Ising ladder of six spins with a mode that stretches one bond and shortens another

With Pauli matrices X, Y, Z, and no cut-off on the quanta, whose energy is the unit,
H = h + a†a + gV(a + a†), g = 1,
h = 0.25(X₁ + X₂ + X₃ + X₄ + X₅ + X₆) + 0.25(Z₁Z₂ + Z₁Z₄ + Z₂Z₃ + Z₂Z₅ + Z₃Z₆ + Z₄Z₅ + Z₅Z₆),
V = −Z₄Z₅ + Z₅Z₆.
Enclose the lowest energy E.

Bounds are rounded outwards (lower ones down, upper ones up). Gaps come from the printed numbers.

h has the lowest level −2.109. With |A|² = A†A, dropping |a + gV|² leaves h − V² ≥ −5.382, where
V² = 2 − 2Z₄Z₆.
The bound ignores the commutators
C = [h, V] = 0.5i(Y₄Z₅ + Z₄Y₅ − Y₅Z₆ − Z₅Y₆),
D = [V, C] = −X₄ − X₆ − 2X₅ + 2Z₄X₅Z₆,
C†C = 1 + 0.5(X₄X₅ − Y₄Y₆ − Z₄Z₆ + X₅X₆).

Eigenstates have ⟨[H, Va]⟩ = ⟨(C − V)a − gV²⟩ = 0. Adding cg times this and its adjoint turns the square into |a + g(1 − c)V − gcC|², and leaves h − g²[(1 + c²)V² − c(1 − c)D + c²C†C]. Its lowest level, a lower bound on E for any c, is at least −5.310 at c = 0.02, −5.279 at 0.03, −5.226 at 0.05, −5.285 at 0.1 and −5.472 at 0.15 (near the best of eleven values tried, 30 ms in all). For c = 0.05 the operator is
h − 1.0025V² + 0.0475D − 0.0025C†C = −2.0075 + 0.25(X₁ + X₂ + X₃) + 0.2025(X₄ + X₆) + 0.155X₅ + 0.25(Z₁Z₂ + Z₁Z₄ + Z₂Z₃ + Z₂Z₅ + Z₃Z₆ + Z₄Z₅ + Z₅Z₆) − 0.00125(X₄X₅ − Y₄Y₆ + X₅X₆) + 2.00625Z₄Z₆ + 0.095Z₄X₅Z₆.

The adiabatic bound works with the coordinate q = (a + a†)/2 instead. The zero-point energy of an oscillator of frequency κ gives a†a ≥ (1 − κ²)q² − (1 − κ)/2, and what is left can be minimized at each q. The lowest level of h + 2qV is concave in q, so it lies above its chords, and its slope is at most 4 in size. At q = 0, ±0.4, …, ±2.4 it is at least −2.11, −2.851, −4.389, −5.971, −7.563, −9.158, −10.755. With κ = 0.05 the worst piece is −1.173 − 3.9925q + 0.9975q² − 0.475, at q ≈ 2.001, so E ≥ −5.644. A finer and wider grid gives −5.643 at κ = 0.05, and a coherent state at q = 2 gives E ≤ −5.157.

Ritz gives −2.859 with 1 quantum, −3.640 with 2, −4.540 with 4, −5.098 with 8 and −5.159216 with 16. From below, E ≥ x if every 64×64 pivot Fₙ = h + n − x − (n + 1)g²VFₙ₊₁⁻¹V is positive, where a completed square shows Fₙ ≥ n/2 for large n. With that and Ritz at 34 quanta, E is in [−5.1592271, −5.1592270] (0.2 s). Relative to the shift from h's level (≈ 3.05) the gaps are 7.3% (square), 2.2% (commutator) and 16% (adiabatic).

uncertified means | h | V² | D | C†C
lowest level at c = 0 | −1.43 | 3.95 | 3.84 | 1.33
at c = 0.05 | −1.40 | 3.96 | 3.13 | 1.27
Ritz state, with ⟨a†a⟩ ≈ 4.0 | −1.18 | 3.99 | 0.27 | 1.52

As g varies, with the lower bounds on the left:
g | square | commutator (c) | adiabatic (κ) | E | coherent state
0.25 | −2.162 | −2.146 (0.25) | −2.200 (0.82) | [−2.133, −2.132] | −2.109
0.5 | −2.550 | −2.445 (0.2) | −2.661 (0.25) | [−2.348, −2.347] | −2.225
0.75 | −3.672 | −3.513 (0.1) | −3.896 (0.1) | [−3.432, −3.431] | −3.423
1 | −5.382 | −5.226 (0.05) | −5.643 (0.05) | [−5.160, −5.159] | −5.157
1.5 | −10.353 | −10.169 (0.03) | −10.645 (0.05) | [−10.148, −10.147] | −10.146
2 | −17.343 | −17.195 (0.02) | −17.644 (0) | [−17.144, −17.143] | −17.143